Three electrons on a ring with a lattice of two wells

Three electrons (ħ = m = 1) move in the continuum on a ring of circumference 16, with −8 ≤ x ≤ 8, in the potential v(x) = −0.5 cos(πx/4). They have the softened Coulomb repulsion w(r) = 1/√(r² + 0.0625) along the chord r = (16/π)|sin(πΔx/16)|. E is the lowest doublet without flux. What does a flux Φ of half a quantum do?

Bounds, including those on w and one-electron levels, are rounded outwards (lower ones down, upper ones up). Gaps come from the printed numbers.

The lowest one-electron levels are:
Φ | orbital | free wavenumber | energy to first order in v | certified at least
0 | 1 | 0 | 0 + 0 | −0.245
0 | 2, 3 | ±(1/8)π | 0.077 + 0 ± 0.250 | −0.242, 0.192
0 | 4, 5 | ±(1/4)π | 0.308 + 0 ± 0 | 0.243, 0.481
0 | 6, 7 | ±(3/8)π | 0.694 + 0 ± 0 | 0.712, 0.777
½ | 1, 2 | ±(1/16)π | 0.019 + 0 ± 0 | −0.244, −0.244
½ | 3, 4 | ±(3/16)π | 0.173 + 0 ± 0 | 0.214, 0.214
Dropping w gives E ≥ −2 × 0.245 − 0.242 = −0.732, and w ≥ w(16/π) ≥ 0.196 for each of three pairs raises that to −0.144.

A preliminary trial state gives E ≤ 0.57. Bazley's inequality w ≥ P[P(w + c)⁻¹P]⁻¹P − c holds for any projection P and shift c > 0. If P keeps the orbital products with energy under the cutoff 0.57 + 3c, all others stay at or above 0.57, and a finite matrix gives the bound. Projected singly, the pairs in the orbitals (1,1,2), even or odd under exchange, would trade means for harmonic means:
pair | number | ⟨w⟩ | 1/⟨1/(w + 0.05)⟩ − 0.05
(1,1) even | 1 | 0.795 | 0.347
(1,2) odd | 1.5 | 0.801 − 0.596 ≈ 0.205 | 0.205
(1,2) even | 0.5 | 0.801 + 0.596 ≈ 1.397 | 0.864
First order is about −0.732 + 0.795 + 1.5 × 0.205 + 0.5 × 1.397 ≈ 1.069. The cutoff 0.72 keeps 49 doublets and gives 0.530. The best trial state's main configurations in the first eight orbitals have these uncertified weights.
orbitals | energy | in that matrix's lowest state | in the best trial state
(1,1,2) | −2 × 0.245 − 0.242 = −0.732 | 0.7221 | 0.6007
(1,2,5) | −0.245 − 0.242 + 0.481 = −0.006 | 0.1623 | 0.2237
(1,3,4) | −0.245 + 0.192 + 0.243 = 0.190 | 0.0494 | 0.0697
(2,3,3) | −0.242 + 2 × 0.192 = 0.142 | 0.0317 | 0.0428
(2,4,4) | −0.242 + 2 × 0.243 = 0.244 | 0.0192 | 0.0286
(2,2,6) | −2 × 0.242 + 0.712 = 0.228 | 0.0085 | 0.0130
(1,1,6) | −2 × 0.245 + 0.712 = 0.222 | 0.0068 | 0.0107
all others | – | under 0.0005 | 0.0108

Rayleigh–Ritz gives upper bounds, and gaps are relative to w's effect, 1.29.
c | cutoff | states | lower | upper | gap | time
0.05 | 0.72 | 49 | 0.530 | 0.576 | 3.6% | 40 ms
0.3 | 1.47 | 126 | 0.544 | 0.565 | 1.6% | 60 ms
1 | 3.57 | 440 | 0.5524 | 0.5603 | 0.61% | 0.17 s
2 | 6.57 | 1098 | 0.5556 | 0.5589 | 0.26% | 0.87 s
At the fixed cutoff 3.57, c = 0.05 gives 0.5466, c = 0.5 gives 0.5503, c = 1 gives 0.5524 and c = 1.1 gives only the omitted states' 3.57 − 3 × 1.1 = 0.27. Altogether 0.5556 ≤ E ≤ 0.5589.

The same method encloses the other states.
state | bound without w | main orbitals and weight | lower | upper | minus E
lowest quartet at Φ = 0 | −0.295 | (1,2,3), 95% | 0.59337 | 0.59383 | [0.03447, 0.03823]
lowest doublet at Φ = ½ | −0.732 | degenerate | 0.5604 | 0.5633 | [0.0015, 0.0077]
lowest quartet at Φ = ½ | −0.274 | degenerate | 0.62574 | 0.62624 | [0.06684, 0.07064]
The flux raises the ground state by between 0.0015 and 0.0077. The ground state is a doublet at both fluxes.

Other repulsions give:
w | ground state at Φ = 0 | at Φ = ½ | shift
0.1/√(r² + 0.0625) | doublet [−0.5588, −0.5571] | doublet [−0.5566, −0.5549] | [0.0005, 0.0039]
0.25/√(r² + 0.0625) | doublet [−0.3237, −0.3176] | doublet [−0.3202, −0.3141] | [−0.0026, 0.0096]
0.5/√(r² + 0.0625) | doublet [0.0150, 0.0236] | doublet [0.0208, 0.0301] | [−0.0028, 0.0151]
1.5/√(r² + 0.0625) | doublet [1.0061, 1.0086] | doublet [1.0023, 1.0046] | [−0.0063, −0.0015]